A sum of squares for two coupled anharmonic coordinates

(a) A particle in two dimensions has H = −∇² + V with V = x⁴ − x²y²/4 + y⁴ (ħ²/2m = 1). E₀ is its lowest energy. Enclose E₀ between a sum of squares and a Gaussian.
(b) As in (a), with V = 4x⁴ − x²y²/4 + y⁴.
(c) As in (a), with V = 9x⁴ − x²y²/4 + y⁴.

Bounds are rounded outwards (lower ones down, upper ones up). Gaps and percentages come from the rounded numbers as printed.

(a) For any real vector field W, H = ΣAᵢ†Aᵢ + U with Aᵢ = ∂ᵢ + Wᵢ and U = V + div W − |W|². So E₀ ≥ min U.

W = (x, y) has div W = 2 and |W|² = x² + y², so
  U = x⁴ − x²y²/4 + y⁴ − x² − y² + 2
    = (x² − y²/8 − 1/2)² + (63/64)(y² − 4/7)² + 10/7
and E₀ ≥ 10/7 > 1.42.

Upper bound. Let ψ² be Gaussian with variances (α, β) and mean 0, so that its kinetic energy is 1/(4α) + 1/(4β). Here ⟨V⟩ = 3α² − αβ/4 + 3β². With α = 1/3 and β = 1/3, E₀ ≤ (3/4 + 3/4) + (1/3 − 1/36 + 1/3) = 77/36 < 2.14.

So 1.42 ≤ E₀ ≤ 2.14, a gap of 34% of the zero-point energy. Numerically (uncertified) E₀ ≈ 2.087. On the same scale the lower bound misses it by 32%, and the upper by 2.5%.

(b) W = (x, y) has div W = 2 and |W|² = x² + y², so
  U = 4x⁴ − x²y²/4 + y⁴ − x² − y² + 2
    = 4(x² − y²/32 − 1/8)² + (255/256)(y² − 44/85)² + 142/85
and E₀ ≥ 142/85 > 1.67.

W = (3x/2, y) has div W = 5/2 and |W|² = 9x²/4 + y², so
  U = 4x⁴ − x²y²/4 + y⁴ − 9x²/4 − y² + 5/2
    = 4(x² − y²/32 − 9/32)² + (255/256)(y² − 137/255)² + 967/510
and E₀ ≥ 967/510 > 1.89.

Upper bound. Here ⟨V⟩ = 12α² − αβ/4 + 3β². With α = 1/5 and β = 2/5, E₀ ≤ (5/4 + 5/8) + (12/25 − 1/50 + 12/25) = 563/200 < 2.82.

So 1.89 ≤ E₀ ≤ 2.82, a gap of 34% of the zero-point energy. Numerically (uncertified) E₀ ≈ 2.723. On the same scale the lower bounds 1.67 and 1.89 miss it by 39% and 31%, and the upper by 3.6%.

(c) W = (x, y) has div W = 2 and |W|² = x² + y², so
  U = 9x⁴ − x²y²/4 + y⁴ − x² − y² + 2
    = 9(x² − y²/72 − 1/18)² + (575/576)(y² − 292/575)² + 986/575
and E₀ ≥ 986/575 > 1.71.

W = (2x, y) has div W = 3 and |W|² = 4x² + y², so
  U = 9x⁴ − x²y²/4 + y⁴ − 4x² − y² + 3
    = 9(x² − y²/72 − 2/9)² + (575/576)(y² − 304/575)² + 1309/575
and E₀ ≥ 1309/575 > 2.27.

Upper bound. Here ⟨V⟩ = 27α² − αβ/4 + 3β². With α = 1/6 and β = 1/3, E₀ ≤ (3/2 + 3/4) + (3/4 − 1/72 + 1/3) = 239/72 < 3.32.

So 2.27 ≤ E₀ ≤ 3.32, a gap of 32% of the zero-point energy. Numerically (uncertified) E₀ ≈ 3.250. On the same scale the lower bounds 1.71 and 2.27 miss it by 47% and 30%, and the upper by 2.2%.